Completing the square for H₆⁵⁺ as a centred pentagon

Nucleus 1 (charge 1) is at (0,0,0); nuclei 2–6 (charge 1) are at height z = 0, 2.5 from the z axis, at azimuths 0°, 72°, …, 288°. They are held fixed. An electron in ℝ³, at distances r₁, …, r₆ from them, has H = −½Δ − 1/r₁ − … − 1/r₆ in atomic units. We bound its ground energy E from below by an inequality that holds point by point.

Bounds are rounded outwards (lower ones down, upper ones up), and the proved floor on W also leaves a small margin. Gaps, and the percentages of them closed, come from the printed numbers.

For any real vector field F, ‖∇ψ + Fψ‖² ≥ 0 shows that E is at least the infimum of W = V + ½div F − ½|F|², V being H's potential. With unit vectors uᵢ pointing away from the nuclei, div uᵢ = 2/rᵢ. So F = u₁ + u₂ + u₃ + u₄ + u₅ + u₆ cancels V exactly, but reaches |F| = 6 far away and proves only E ≥ −18.

The point group D₅h makes the sites within {2–6} equivalent. The distances are
site | to 1 | to 2 | to 3 | to 4 | to 5 | to 6
1 | 0 | 2.5 | 2.5 | 2.5 | 2.5 | 2.5
2 | 2.5 | 0 | 2.94 | 4.76 | 4.76 | 2.94

Keep those cusps but let F = Σ fᵢuᵢ weaken with tᵢ = rᵢ/(rᵢ + 2.5). Then V + ½div F = Σ [(fᵢ − Zᵢ)/rᵢ + ½uᵢ·∇fᵢ], Zᵢ being the charges. Tuning the coefficients, and then searching among round ones nearby, gives
f₁ = 1 − 0.5t₁ + 1.5t₁² + 3t₁(t₂+t₃+t₄+t₅+t₆),
f₂ = 1 − 3t₂ − 5t₂² + 2t₂t₁ + 1.5t₂(t₃+t₆) − 0.5t₂(t₄+t₅),
and the others by symmetry. Far away every t is 1, so Σ fᵢ = 17 + 5×(−3) = 2 and W = −2. At some nearer points, in floating point, with W from the two rounded columns before it:
point | all tᵢ | all fᵢ | V + ½div F | ½F² | W
midway 1–2 | 0.33 0.33 0.49 0.59 0.59 0.49 | 3.50 −0.04 −0.95 −1.40 −1.40 −0.95 | −2.287 | 0.186 | −2.473
midway 2–3 | 0.45 0.37 0.37 0.59 0.64 0.59 | 4.53 −0.16 −0.16 −1.40 −1.52 −1.40 | −2.170 | 0.381 | −2.551
midway 2–4 | 0.24 0.49 0.41 0.49 0.56 0.56 | 2.74 −0.97 −0.50 −0.97 −1.34 −1.34 | −2.150 | 0.367 | −2.517
2.5 beyond 2, seen from the centroid | 0.67 0.50 0.66 0.74 0.74 0.66 | 7.94 −0.46 −1.51 −1.86 −1.86 −1.51 | −1.059 | 0.728 | −1.787
At a nucleus W stays finite, but can depend on the direction of approach: −2.33 at 1 and −2.38 ± 0.003 at 2. The lowest value that a search finds is −2.6049, at the distances 1.2, 2.1, 3.0, 3.4, 3.0, 2.1 from the nuclei. Points prove nothing between them, so interval arithmetic covers space, up to symmetry, with about 400000 boxes, and proves W ≥ −2.606 in all of them and beyond. Hence E ≥ −2.606.

W is concave in the coefficients, so tuning them is a convex problem. The proved floors below come from unrounded coefficients, tuned with a penalty on their size and a margin far away to spare boxes; the last column is the optimum without those, on sample points and uncertified. If ten million boxes give no proof, the penalty is raised, and the table counts only the last try. Gaps are measured from the top of −2.5186 ≤ E ≤ −2.5170, which 20 Sturmian shells give in 5.9 s.
terms in fᵢ | coefficients | E ≥ | gap/(−E) | boxes | time | optimum
tᵢ | 2 | −3.52 | 40% | 1000 | 0.6 s | −3.49
up to tᵢ² | 4 | −3.23 | 28% | 10000 | 0.6 s | −3.21
up to tᵢ⁴ | 8 | −2.71 | 7.7% | 200000 | 1.3 s | −2.69
up to tᵢ², tᵢtⱼ | 8 | −2.562 | 1.8% | 2000000 | 11 s | −2.560
up to tᵢ³, tᵢtⱼ | 10 | −2.548 | 1.2% | 900000 | 7.1 s | −2.546
up to tᵢ⁴, tᵢtⱼ, tᵢ²tⱼ, tᵢtⱼ² | 20 | −2.536 | 0.75% | 4000000 | 27 s | −2.524

From the optimum −3.21, two more powers of tᵢ close 75% of the gap, and the products tᵢtⱼ instead close 94%. Leaving out one product and its symmetric partners lowers the optimum −2.560 to −2.630 for t₁t₂ (2.5 apart), but widens the fourth row's optimal gap by under a fifth for t₂t₃ (2.94 apart) or t₂t₄ (4.76 apart).